A moment bootstrap for the Hubbard model on a branched chain with five sites per cell at n = 1

Spin-½ electrons move on an infinite one-dimensional lattice with sites A, B, C, D and E in each cell. Each cell's bonds, with the far end's cell offset in brackets, are of three types:
  α: A–C, A–D
  β: B–E
  γ: D–E, E–C(1)
Coordination numbers are 2 for A, C and D, 1 for B, and 3 for E.

  H = −Σ_bonds t T_ij + Σ_sites (U/2) q_i²,

with T_ij = Σ_σ (c†_iσ c_jσ + h.c.) and q_i = n_i − 1. Here t = 1 and U = 4. There is n = 1 electron per site, and e is the ground-state energy per site. Which families of operators raise the lower bound on e most?

Bounds on e are rounded outwards (lower ones down, upper ones up). Gaps and percentages come from the rounded bounds.

For any operators O_a, the matrix ⟨O_a† O_b⟩ is positive semidefinite. The expectation values (moments) of a ground state averaged over the symmetries of H, particle–hole included, obey this. So the least energy of all symmetric moments that do, and that have the given density, is a lower bound, which a sum of squares certifies. Sites are named by position, so B1 is site B of cell 1. The equations of motion
  [c↑(A0), H] = 4(n↓(A0) − ½) c↑(A0) − [c↑(C0) + c↑(D0)],
  [c↑(B0), H] = 4(n↓(B0) − ½) c↑(B0) − c↑(E0),
  [c↑(C1), H] = −[c↑(E0) + c↑(A1)] + 4(n↓(C1) − ½) c↑(C1)
suggest which O to try.

Positive density matrices on single bonds, kept throughout, give e ≥ −1.2361. At that optimum the amplitudes g = ⟨c†_i↑ c_j↑⟩ around site E have Σg² = 3 × 0.4472² ≈ 0.600, above Pauli's limit ⟨n↑⟩(1 − ⟨n↑⟩) = 0.500 × 0.500 ≈ 0.250. Operators are taken from windows: those of radius 0 to 5, counted in bonds, around the site A0 hold 1, 3, 5, 9, 11 and 13 sites. Taking as O every c_i and c†_i in the largest window gives −0.9786. That optimum has Σg² = 0.286² + 2 × 0.284² ≈ 0.243. The site is empty, spin up, spin down or doubly occupied with probabilities 0.045, 0.455, 0.455 and 0.045, for which Cauchy–Schwarz allows 0.455(√0.045 + √0.045)² ≈ 0.082, so no state has these moments. Adding b_iσ = (2n_i,−σ − 1)c_iσ gives −0.6592. With windows of radius 0, 1, 2, 3 and 5 this bound is −1.2361, −1.0423, −0.8578, −0.6612 and −0.6592.

Upper bounds come from trial states. Uncorrelated sites, filled at random so as to minimize just the on-site terms, have energy 0. A Hartree–Fock state (local spins up to 0.44, a net spin of 0.10 per site) gives e ≤ −0.4631. Matrix-product states of bond dimension 16 and 40 give e ≤ −0.5514 and −0.5517, the last with Sᶻ = 1/2 per cell. A gap is the distance from a lower bound to −0.5517, relative to the energy 0.5517 gained over the uncorrelated sites.

Each round now tries every remaining family and keeps the best. One-site operators fill the window of radius 4, and the others that of radius 3, which has 8 bonds. Here a pair i, j is a bond; a triple i, j, k is any three connected sites; l is two bonds from i; S is the spin. Adjoints and all spin components are included. The 4-site ρ is the density matrix of the sites A0 B0 D0 E0. A ground state also has ⟨[H, O]⟩ = 0, which is tried for number-conserving O of low degree whose equation needs no new moments. Trials above a size limit were skipped. Each entry is the rise of the rounded lower bound, in percent of the distance 0.1075 from −0.6592 to the upper bound, and 0 stands for anything under 0.05.
family | new moments at first | round 1 | round 2 | round 3 | round 4 | round 5 | round 6
{n_i, n_i², S_i, c†_i c_j} | 149 | 4.8 | 0 | 0 | 1.0 | not tried | not tried
{c_i c_i, c_i c_j} | 51 | 0 | 0 | 0 | 0.7 | 0.2 | 0.2
q_i c_j | 97 | 17.9 | 0.9 | 1.0 | 3.5 | kept | kept
S_i c_j | 116 | 62.0 | kept | kept | kept | kept | kept
c†_i c_j c_j | 95 | 7.3 | 1.1 | 1.1 | 1.8 | not tried | not tried
S_i S_j | 41 | 0 | 0 | 0 | 0 | 0 | 0
q_i q_j | 19 | 0 | 0 | 0 | 0 | 0 | 0
q_i b_j | 97 | 15.1 | 0.3 | 0.5 | not tried | not tried | not tried
c†_i c_j c_k | 452 | 17.6 | 7.8 | 4.6 | kept | kept | kept
q_i c_l | 113 | 3.1 | 0.7 | 0.3 | not tried | not tried | not tried
S_i c_l | 141 | 27.7 | 9.7 | kept | kept | kept | kept
4-site ρ | 456 | 22.8 | 4.0 | 1.0 | not tried | not tried | not tried
⟨[H, O]⟩ = 0 | 0 | 1.0 | 0.4 | 0.6 | 0.9 | 0.8 | kept
Once c†_i c_j c_k is in, the gain from q_i c_j grows from 1.0% to 3.5%. Once c†_i c_j c_k is in, the gain from {n_i, n_i², S_i, c†_i c_j} grows from 0% to 1.0%. Most of what 4-site ρ offered in round 1 is also supplied by S_i c_j.

In the ladder each row adds to those above it. The last columns are some uncertified means at one optimum. Sums and limits use their unrounded values.
added | moments | largest matrix | seconds for this solve alone | lower bound | gap | T_ij on α | T_ij on γ | S_i·S_j on α | S_i·S_j on β | S_i·S_j on γ | Σg² | its Cauchy–Schwarz limit
bonds only | 22 | 4 | <0.1 | −1.2361 | 124% | 1.789 | 1.789 | −0.543 | −0.543 | −0.543 | 0.600 | 0.200
c_i | 32 | 13 | <0.1 | −0.9786 | 77% | 1.243 | 1.136 | −0.669 | −0.682 | −0.669 | 0.243 | 0.082
b_i | 67 | 26 | <0.1 | −0.6592 | 19% | 1.063 | 0.888 | −0.502 | −0.572 | −0.437 | 0.171 | 0.178
S_i c_j | 183 | 42 | <0.1 | −0.5925 | 7.4% | 1.048 | 0.871 | −0.343 | −0.344 | −0.240 | 0.156 | 0.182
S_i c_l | 398 | 60 | 0.2 | −0.5821 | 5.5% | 1.051 | 0.856 | −0.341 | −0.336 | −0.229 | 0.151 | 0.183
c†_i c_j c_k | 1284 | 114 | 2 | −0.5772 | 4.6% | 1.039 | 0.853 | −0.345 | −0.335 | −0.232 | 0.151 | 0.182
q_i c_j | 1552 | 130 | 3 | −0.5734 | 3.9% | 1.033 | 0.850 | −0.347 | −0.341 | −0.232 | 0.151 | 0.183
⟨[H, O]⟩ = 0 | 1552 | 130 | 3 | −0.5725 | 3.8% | 1.041 | 0.833 | −0.349 | −0.354 | −0.227 | 0.149 | 0.184
{c_i c_i, c_i c_j} | 1579 | 130 | 3 | −0.5723 | 3.7% | 1.043 | 0.833 | −0.349 | −0.354 | −0.227 | 0.149 | 0.184
A spin with three neighbours has Σ_j S_i·S_j ≥ −1.25. In the row 'b_i', site E holds a spin with probability 0.768, which allows −0.960, yet the sum is −1.446. The later rows respect this to 0.01 at that site.

From the bound −0.5723 after round 6, leaving out c_i costs 0.0239; S_i c_j costs 0.0193; b_i costs 0.0082; c†_i c_j c_k costs 0.0080; S_i c_l costs 0.0038; q_i c_j costs 0.0031; ⟨[H, O]⟩ = 0 costs 0.0009; {c_i c_i, c_i c_j} costs 0.0002.

The gap 0.0206 of the best bound splits among the terms of H by the difference of their uncertified means:
term | coefficient per site | mean in the bound | in the best trial state | part of the gap
q_i² on A | 0.4 | 0.2107 | 0.2070 | −0.001
q_i² on B | 0.4 | 0.1133 | 0.1229 | 0.004
q_i² on C and D | 0.8 | 0.1893 | 0.1863 | −0.002
q_i² on E | 0.4 | 0.2431 | 0.2432 | 0.00004
T_ij on α bonds | −0.4 | 1.0429 | 1.0120 | 0.012
T_ij on β bonds | −0.2 | 1.0004 | 1.0536 | −0.011
T_ij on γ bonds | −0.4 | 0.8332 | 0.7863 | 0.019

Result: −0.5723 ≤ e ≤ −0.5517, a gap of 3.7%. The best mean-field energy found, −0.4631, is too high by 0.0886 to 0.1092.